Weighted cluster bounds for the Hubbard model with correlated hopping on the rectangular lattice at n = 1

Spin-½ electrons move on an infinite two-dimensional lattice. The bond vectors, in the lattice basis, are of two types:
  α (chains): (1,0), with t = 1, κ = 0.6
  β (between chains): (0,1), with t = 0.3, κ = 0.18
Each site has four bonds.

  H = Σ_bonds [−t T_ij + κ(X_ij + X_ji)] + Σ_sites U d_i,

with T_ij = Σ_σ (c†_iσ c_jσ + h.c.), n_i = n_i↑ + n_i↓, d_i = n_i↑ n_i↓ and X_ij = Σ_σ (c†_iσ c_jσ + h.c.) n_i,−σ. Here U = 10. There is n = 1 electron per site, and e is the ground-state energy per site. How well do clusters of 2 to 8 sites bound e from below?

Bounds are rounded outwards (lower ones down, upper ones up), and levels are rounded down unless marked “about”. Unless stated otherwise, gaps and percentages come from the printed numbers.

Single bonds. Sharing each site's terms equally among its bonds writes H − μ Σ n_i, with μ = 4, as a sum of two-site operators h.
  α, 1 per cell: h = −T_12 + 0.6(X_12 + X_21) + 2.5(d_1 + d_2) − (n_1 + n_2). Its covalent and even ionic singlets form [[−2, −0.8], [−0.8, 0.5]]. With N = 0 to 4 electrons the lowest levels are 0, −2, −0.75 − 0.05√881 ≥ −2.2341, −0.7 and 1.
  β, 1 per cell: h = −0.3 T_12 + 0.18(X_12 + X_21) + 2.5(d_1 + d_2) − (n_1 + n_2). Its covalent and even ionic singlets form [[−2, −0.24], [−0.24, 0.5]]. The levels are 0, −1.3, −2.0229, −0.56 and 1.
A cell has ⟨Σ n_i⟩ = 1, so e ≥ −2.2341 − 2.0229 + 4 = −0.2570.

Upper bounds come from trial states. Uncorrelated sites, filled at random so as to minimize just the on-site terms, have energy 0. A Hartree–Fock state in a doubled cell (local spins up to 0.50, hardly any net spin) gives e ≤ −0.03478. Separate strips holding 3/4 of the bonds, in matrix-product states of bond dimension 120, give e ≤ −0.04491. A gap is the distance from a lower bound to −0.04491, relative to the energy 0.04491 gained over the uncorrelated sites.

Anderson's clusters. Averaging a ground state over the lattice's symmetries keeps its energy and gives equivalent terms equal means. So if a cluster operator h has the same total coefficient, for each type of term, as one cell of H − μ Σ n_i, then e − μ = ⟨h⟩, which is at least the lowest level λ of h over all sectors of particle number and Sᶻ. Each bound has its own best μ, and a cluster's means refer to a mixture of the lowest states of h with the right density. The table gives the lower bound on e when each total is shared equally, and when the shares are optimized. Sites are named by position, so 10 is the site at (1,0).
row | sites | shape | bonds | largest sector | equal weights | optimized | gap | seconds
(a) | 00 01 10 | path | 1α 1β | 9 | −0.18681 | −0.12957 | 189% | <0.1
(b) | 00 01 10 11 | 4-ring | 2α 2β | 36 | −0.12769 | −0.12769 | 184% | <0.1
(c) | 01 10 11 21 | star | 2α 1β | 36 | −0.10267 | −0.05817 | 30% | 0.2
(d) | 00 01 10 11 20 | 4-ring, one dangling site | 3α 2β | 100 | −0.09140 | −0.05770 | 28% | 0.9
(e) | 01 10 11 12 21 | star | 2α 2β | 100 | −0.12070 | −0.05461 | 22% | 0.6
(f) | 00 01 10 11 20 21 | two 4-rings | 4α 3β | 400 | −0.07680 | −0.05585 | 24% | 0.7
(g) | 01 02 10 11 12 21 | 4-ring, two dangling sites | 3α 3β | 400 | −0.10741 | −0.05450 | 21% | 16
(h) | 00 01 10 11 20 21 30 | two 4-rings, one dangling site | 5α 3β | 1225 | −0.07257 | −0.05273 | 17% | 19
(i) | 00 01 02 10 11 12 21 | two 4-rings, one dangling site | 4α 4β | 1225 | −0.09878 | −0.05441 | 21% | 22
(j) | 00 01 10 11 20 21 30 31 | three 4-rings | 6α 4β | 4900 | −0.06993 | −0.05180 | 15% | 6
(k) | 01 10 11 12 20 21 22 31 | two 4-rings, two dangling sites | 5α 4β | 4900 | −0.09117 | −0.05086 | 13% | 13
With equal weights (e), (g), (i) and (k) each lose to some smaller cluster. Optimized, (c) with 4 sites beats every equal-weight row. At equal size, optimized (c) beats (b), (e) beats (d), (g) beats (f) and (k) beats (j) despite having fewer bonds.

Number the sites as listed, from 1. Row (a) has bonds α 13, β 12. Its optimized weights, at μ = 7.84, round to
  h = −T_13 − 0.3 T_12 + 0.85 X_13 + 0.35 X_31 + 0.26 X_12 + 0.1 X_21 + 8.32 d_1 + 0.01 d_2 + 1.67 d_3 − 7.21 n_1 − 0.01 n_2 − 0.62 n_3.
With 0, 1, 2, … electrons the lowest levels are about 0.00, −7.37, −7.971, −7.970, −7.969, −6.96, −5.68. The proved minimum gives e ≥ −7.97062 + 7.84 = −0.13062. A separate certificate, not shown, has less rounded coefficients, and its own minimum over all particle numbers gives −0.12957.

Row (c) has bonds α 13 34, β 23. Its optimized weights, at μ = 7.262, round to
  h = −(T_13 + T_34)/2 − 0.3 T_23 + 0.434(X_13 + X_43)/2 + 0.766(X_31 + X_34)/2 + 0.139 X_23 + 0.221 X_32 + 0.883(d_1 + d_4)/2 + 0.01 d_2 + 9.107 d_3 − 0.42(n_1 + n_4)/2 − 0.014 n_2 − 6.828 n_3.
The levels are about 0.00, −6.92, −7.17, −7.320, −7.320, −7.320, −7.10, −6.81, −4.52. The proved minimum gives e ≥ −7.32046 + 7.262 = −0.05846. A separate certificate with less rounded coefficients gives −0.05817.

Row (e) has bonds α 13 35, β 23 34. Its optimized weights, at μ = 8.28, round to
  h = −(T_13 + T_35)/2 − 0.3(T_23 + T_34)/2 + 0.34(X_13 + X_53)/2 + 0.86(X_31 + X_35)/2 + 0.11(X_23 + X_43)/2 + 0.25(X_32 + X_34)/2 + 0.81(d_1 + d_5)/2 + 0.02(d_2 + d_4)/2 + 9.17 d_3 − 0.35(n_1 + n_5)/2 − 0.01(n_2 + n_4)/2 − 7.92 n_3.
The levels are about 0.00, −7.99, −8.21, −8.330, −8.335, −8.335, −8.330, −8.324, −8.12, −7.83, −6.56. The proved minimum gives e ≥ −8.33504 + 8.28 = −0.05504. A separate certificate with less rounded coefficients gives −0.05461.

Row (k) has bonds α 13 25 36 47 68, β 23 34 56 67. In its certificate, at μ = 8.49, h is the sum over rows of the coefficient times the average of the operators.
operators | equal share | mean at equal shares (uncertified) | optimized coefficient, rounded
T_ij on α bonds, total −1:
  T_13, T_68 | 2/5 | 0.47 | −0.46
  T_25, T_47 | 2/5 | 0.50 | 0
  T_36 | 1/5 | 0.24 | −0.54
d_i, total 10:
  d_1, d_8 | 1/4 | 0.01 | 0.19
  d_2, d_4, d_5, d_7 | 1/2 | 0.01 | 0.04
  d_3, d_6 | 1/4 | 0.01 | 9.77
X_ij on α bonds, total 1.2:
  X_13, X_86 | 1/5 | 0.24 | 0.13
  X_25, X_47, X_52, X_74 | 2/5 | 0.25 | 0
  X_31, X_68 | 1/5 | 0.23 | 0.4
  X_36, X_63 | 1/5 | 0.12 | 0.67
X_ij on β bonds, total 0.36:
  X_23, X_43, X_56, X_76 | 1/2 | 0.03 | 0.11
  X_32, X_34, X_65, X_67 | 1/2 | 0.02 | 0.25
n_i, total −8.49:
  n_1, n_8 | 1/4 | 1.00 | −0.04
  n_2, n_4, n_5, n_7 | 1/2 | 1.00 | −0.01
  n_3, n_6 | 1/4 | 1.00 | −8.44
The terms that leave no choice add −0.3(T_23 + T_34 + T_56 + T_67)/4.
The levels are about 0.00, −4.77, −8.505, −8.521, −8.537, −8.539, −8.541, −8.541, −8.541, −8.534, −8.526, −8.519, −8.511, −8.43, −8.35, −7.78, −6.98. The proved minimum gives e ≥ −8.54103 + 8.49 = −0.05103. A separate certificate with less rounded coefficients gives −0.05086. Equal weights let ⟨T_25⟩ exceed ⟨T_36⟩ by 0.26, and the optimum brings both to about 0.24.

Reweighting (k) gains 0.04031, or 87% of its gap at equal weights. By the unrounded bounds of separate runs, reweighting only T_ij gives 8% of that gain, only X_ij gives 8%, only d_i gives 1% and only n_i gives under 1%. Reweighting all but T_ij gives 88%, all but X_ij gives 93%, all but d_i gives 8% and all but n_i gives 81%.

The gap 0.00595 of (k) splits among the terms of H by the difference of their uncertified means:
term | coefficient per site | mean in the bound | in the best trial state | part of the gap
T_ij on α bonds | −1 | 0.24288 | 0.21848 | 0.02440
T_ij on β bonds | −0.3 | 0.04255 | 0.01545 | 0.00813
d_i | 10 | 0.00518 | 0.00444 | −0.00740
X_ij on α bonds | 1.2 | 0.12136 | 0.10923 | −0.01456
X_ij on β bonds | 0.36 | 0.02032 | 0.00761 | −0.00458
These approximate parts add up to 0.00599.

Result: −0.05086 ≤ e ≤ −0.04491, a gap of 13%. The lower bound comes from the separate certificate for row (k). The best mean-field energy found, −0.03478, is too high by 0.01013 to 0.01608.